Ten quantum particles joined as a tree with five leaves: bounds from springs

Ten distinguishable particles of mass 1, except that number 10 has mass 10, move in the two-dimensional continuum at zero total momentum. They are bonded along 1–2, 1–3, 1–5, 1–6, 1–7, 2–8, 3–4, 8–9, 9–10, and H = Σpᵢ²/2mᵢ + Σ_bonds v(r), with ħ = 1. Bound the ground-state energy E for v = √r and v = r^(3/2).

Bounds are rounded outwards (lower ones down, upper ones up), and the constants in their formulas in the safe direction. Percentages come from the printed numbers.

If the kinetic energy is at least Σap², with each p conjugate to its bond, then E is at least the sum of the lowest levels e(a) of ap² + v. The naive split divides each particle's 1/2m equally among its bonds. Any springs kr²/2 on the bonds give a split that wastes nothing: if their ground state has ⟨r²⟩ = D on a bond, then a = kD²/2 and p = Σₗ⟨rₗ·r⟩pₗ/⟨r²⟩ (optimized Hall–Post). In the tables D, a and e are rounded down in turn, and sums count each bond of a row. For k = 1 the normal modes' z = ω² solve (z − 1)²(10z⁷ − 151z⁶ + 844z⁵ − 2230z⁴ + 2898z³ − 1733z² + 408z − 19) = 0, and are 0.0607, 0.465, 0.681, 1, 1, 1.93, 2.49, 3.37, 6.10, so Σω = ΣD ≈ 11.03.
bonds | naive a | D | a
1–2 | 1/10 + 1/4 = 7/20 | 1.182811 | 0.699520
1–3 | 1/10 + 1/4 = 7/20 | 1.208166 | 0.729832
1–5, 1–6, 1–7 | 1/10 + 1/2 = 3/5 | 1.285588 | 0.826368
2–8 | 1/4 + 1/4 = 1/2 | 1.257518 | 0.790675
3–4 | 1/4 + 1/2 = 3/4 | 1.351975 | 0.913918
8–9 | 1/4 + 1/4 = 1/2 | 1.248633 | 0.779542
9–10 | 1/4 + 1/20 = 3/10 | 0.921198 | 0.424302

For v = √r, scaling gives e(a) ≥ 1.51575 a^(1/5). The best springs obey k ∝ 1/D^(3/4), solved by iteration (0.1 s) and rounded.
bond | naive e | e at k = 1 | tuned k | D | a | e
1–2 | 1.228 | 1.41119 | 0.76 | 1.36501 | 0.70803 | 1.41461
1–3 | 1.228 | 1.42322 | 0.74 | 1.41224 | 0.73793 | 1.42636
1–5 (×3) | 1.368 | 1.45902 | 0.69 | 1.54486 | 0.82337 | 1.45796
2–8 | 1.319 | 1.44619 | 0.71 | 1.48349 | 0.78126 | 1.44273
3–4 | 1.431 | 1.48870 | 0.65 | 1.67089 | 0.90735 | 1.48656
8–9 | 1.319 | 1.44210 | 0.73 | 1.44076 | 0.75766 | 1.43391
9–10 | 1.191 | 1.27691 | 1 | 0.94221 | 0.44387 | 1.28848
Summing over bonds gives E ≥ 11.820 (naive), 12.86537 (k = 1) and 12.86653 (tuned k). Parabolas α + 0.354 kr²/2 that touch v lie above it, so envelope theory gives Σα + Σω ≤ 8.401 + 9.414 × √0.354, and E ≤ 14.003. A Gaussian with variances sD has ⟨H⟩ ≤ 2.3535/s + 10.604 s^(1/4), so E ≤ 12.944 at s = 0.909. Write it as exp(−ρ²/4s). Any function of this hyperradius ρ sees at most −0.52300∇² + 5.2026 √ρ in 18 dimensions, the operator that reproduces those terms, so E ≤ 12.932. On a tree, a product of two-body ground states has no cross terms, so E ≤ 8 e(1) + e(11/20) ≤ 13.472, as e(1) ≤ 1.51576.
Thus 12.86653 ≤ E ≤ 12.932. Relative to the best upper bound, the three splits fall short by 8.6%, 0.52% and 0.51%, and the envelope misses by 8.3%. Tuning the springs closes 2% of the gap left at k = 1.

For v = r^(3/2), scaling gives e(a) ≥ 1.88446 a^(3/7). The best springs obey k ∝ 1/D^(1/4), solved by iteration (0.1 s) and rounded.
bond | naive e | e at k = 1 | tuned k | D | a | e
1–2 | 1.201 | 1.616861 | 0.93 | 1.227840 | 0.701029 | 1.618354
1–3 | 1.201 | 1.646524 | 0.93 | 1.254867 | 0.732231 | 1.648841
1–5 (×3) | 1.513 | 1.736560 | 0.91 | 1.347029 | 0.825591 | 1.735860
2–8 | 1.400 | 1.704008 | 0.92 | 1.309748 | 0.789102 | 1.702554
3–4 | 1.665 | 1.813146 | 0.9 | 1.423851 | 0.912308 | 1.811776
8–9 | 1.400 | 1.693684 | 0.92 | 1.296709 | 0.773468 | 1.688015
9–10 | 1.124 | 1.305025 | 1 | 0.926929 | 0.429598 | 1.311982
Summing over bonds gives E ≥ 12.530 (naive), 14.988928 (k = 1) and 14.989102 (tuned k). Parabolas α + 1.62 kr²/2 that touch v lie above it, so envelope theory gives Σα + Σω ≤ 2.264 + 10.593 × √1.62, and E ≤ 15.747. A Gaussian with variances sD has ⟨H⟩ ≤ 2.6482/s + 16.679 s^(3/4), so E ≤ 15.005 at s = 0.412. Functions of its hyperradius see at most −0.58849∇² + 1.9284 ρ^(3/2) in 18 dimensions, so E ≤ 15.003. On a tree, a product of two-body ground states has no cross terms, so E ≤ 8 e(1) + e(11/20) ≤ 16.535, as e(1) ≤ 1.88447.
Thus 14.989102 ≤ E ≤ 15.003. Relative to the best upper bound, the three splits fall short by 16%, 0.094% and 0.093%, and the envelope misses by 5.0%. Tuning the springs closes 1% of the gap left at k = 1.